Pairing of 21 active electrons in Hückel levels of a truncated icosahedron: quasi-spin bounds

Above a frozen core, the model keeps five levels (h_u, t_1u, t_1g, h_g, t_2u) at ε = 0, 0.76, 1, 1.92, 2.06 (in model units), with room for 5, 3, 3, 5, 3 time-reversed pairs. Of the 21 electrons, one in t_1u stays unpaired (seniority 1), and its fixed energy 0.76 is left out. With p_j pairs in level j, and S₊ = Σ S_j₊ creating a pair in any state,
H = 1.52 p₂ + 2 p₃ + 3.84 p₄ + 4.12 p₅ − G S₊S₋, G = 0.1.
Bound the lowest energy E in this sector.

Bounds are rounded outwards (lower ones down, upper ones up), and the terms that go into them to the safe side. Gaps come from the printed numbers, unless stated otherwise.

Blocking leaves Ω = 5, 2, 3, 5, 3 places for 10 pairs. The levels are quasi-spins 5/2, 1, 3/2, 5/2, 3/2, with S_j₊S_j₋ = p_j(Ω_j − p_j + 1). The Fermi sea p = (5, 2, 3, 0, 0) gives E ≤ 9.04 − 0.1·(5·1 + 2·1 + 3·1) = 8.04. The total quasi-spin is ≤ 9, so its Casimir gives S₊S₋ ≤ 10·9 = 90 and E ≥ 9.04 − 0.1·90 = 0.04. The state φ that attains 90 fills each level to 5/9, and has energy (5/9)·40.6 − 9 ≤ 13.556.

Schur complement. The state φ draws 10 of 18 places without replacement, so its energy variance is (10·8/17)·[141.272/18 − (40.6/18)²] ≤ 12.9926. Orthogonal to φ the quasi-spin is ≤ 8, so S₊S₋ ≤ 9·8 and H ≥ 9.04 − 0.1·72 = 1.84. With φ's energy rounded down, the lower root of (13.5555 − E)(1.84 − E) = 12.9926 gives E ≥ 0.819.

Pair vibrations (RPA). Close the lowest three levels, with ten pairs and energy 9.04. Let b = S_j₋/√Ω_j above and S_j₊/√Ω_j below. Then b†b is at most the number of excitations and [b, b†] ≤ 1, so Bogoliubov's sum of squares for true bosons, if stable, still bounds H from below. Give the bosons the coupling 0.07, and bound the other 0.03 of G by the Casimir. The modes solve
5/z + 2/(z − 1.52) + 3/(z − 2) + 5/(3.84 − z) + 3/(4.12 − z) = 1/0.07.
At z = 2.7171 the left side is at most 1.84020 + 1.67071 + 4.18352 + 4.45276 + 2.13843 < 1/0.07, so this chemical potential is stable, and the roots below that are ≤ 0.322, 1.6437 and 2.7171. Their shifts from the closed levels give the zero-point energy, so E ≥ 9.04 − (0.322 − 0) − (1.6437 − 1.52) − (2.7171 − 2) − 0.03·90 ≥ 5.177.

Barta. No off-diagonal element of H is positive, so E is at least the least local energy Hψ/ψ of any ψ > 0. With the amplitude Π x_j^p_j on each placement of the 10 pairs, Hψ/ψ = Σ 2ε_j p_j − G[10 + (Σ p_j/x_j)(Σ (Ω_j − p_j) x_j)]. For x = 1, 0.73, 0.73, 0.23, 0.23, the five lowest of the 210 fillings p and the highest are
(5, 2, 3, 0, 0): 9.04 − 0.1·(10 + 11.8494·1.84) ≥ 5.859
(2, 0, 0, 5, 3): 31.56 − 0.1·(10 + 36.7827·6.65) ≥ 6.099
(1, 1, 0, 5, 3): 33.08 − 0.1·(10 + 37.1525·6.92) ≥ 6.370
(5, 2, 2, 1, 0): 10.88 − 0.1·(10 + 14.8273·2.34) ≥ 6.410
(5, 0, 0, 5, 0): 19.2 − 0.1·(10 + 26.7392·4.34) ≥ 6.595
(1, 2, 3, 1, 3): 25.24 − 0.1·(10 + 25.2407·4.92) ≥ 11.821
So E ≥ 5.859.

Two-level pieces. Write H as a sum of four pieces, each with one step of the spectrum and a share of G, so that E is at least the sum of their minima. With q pairs above level k, a piece is tridiagonal in q, for two quasi-spins that Perron–Frobenius makes maximal.
k | piece | quasi-spins | q | lowest ≥
1 | 1.52 q − 0.008 S₊S₋ | 5/2, 13/2 | 5 to 10 | 7.1895
2 | 0.48 q − 0.013 S₊S₋ | 7/2, 11/2 | 3 to 10 | 0.8938
3 | 1.84 q − 0.078 S₊S₋ | 5, 4 | 0 to 8 | −1.7138
4 | 0.28 q − 0.001 S₊S₋ | 15/2, 3/2 | 0 to 3 | −0.0607
Piece 1 has diagonal (7.2, 8.672, 10.176, 11.712, 13.28, 14.88) and off-diagonal −0.008·(√240, √392, √432, √360, √200). Shifted by −7.1895, its pivots are 0.0105, 0.0196, 1.71, 4.51, 6.09, 7.7 > 0.
Piece 2 has diagonal (0.998, 1.348, 1.75, 2.204, 2.71, 3.268, 3.878, 4.54) and off-diagonal −0.013·(√224, √420, √540, √560, √480, 18, √140). Shifted by −0.8938, its pivots are 0.104, 0.0909, 0.0753, 0.0987, 0.858, 2.28, 2.96, 3.6 > 0.
Piece 4 has diagonal (−0.06, 0.214, 0.492, 0.774) and off-diagonal −0.001·(√180, √252, √192). Shifted by 0.0607, its pivots are 0.000700, 0.0176, 0.538, 0.83 > 0.
Summing all four, E ≥ 6.308.

The projected BCS state (S₁₊ + 0.56 S₂₊ + 0.43 S₃₊ + 0.088 S₄₊ + 0.077 S₅₊)¹⁰|blocked⟩/10! has a squared norm of about 0.00190, the t¹⁰ coefficient of (1 + t)⁵ (1 + 0.3136 t)² (1 + 0.1849 t)³ (1 + 0.007744 t)⁵ (1 + 0.005929 t)³. It has ⟨p⟩ ≈ 4.84, 1.80, 2.51, 0.579, 0.270 and, from unrounded values, Σ 2ε_j⟨p_j⟩ ≤ 11.10098 and ⟨S₊S₋⟩ ≥ 38.60538, so E ≤ 11.10098 − 0.1·38.60538 ≤ 7.2405. Barta's least and greatest local energies Hψ/ψ for a converged ψ > 0 (210 components, 20 ms) give 7.1990 ≤ E ≤ 7.1991, with ⟨p⟩ ≈ 4.84, 1.80, 2.52, 0.573, 0.265. That upper bound is a gain of 0.8409 on the sea, of which this projected state misses 4.9%.

The column G = 0.1 gives the gap from each lower bound above to 7.1991, as a share of that gain. The other two use their own gains, and retuned, unrounded bounds.
method | G = 0.025 | G = 0.1 | G = 0.4 | time
Casimir | 9157% | 851% | 58% | <1 ms
Schur | 11371% | 759% | 30% | <1 ms
bosons | 3.1% | 240% | 33% | 80 ms
Barta | 553% | 159% | 4.6% | 30 ms
two-level pieces | 63% | 106% | 3.0% | 60 ms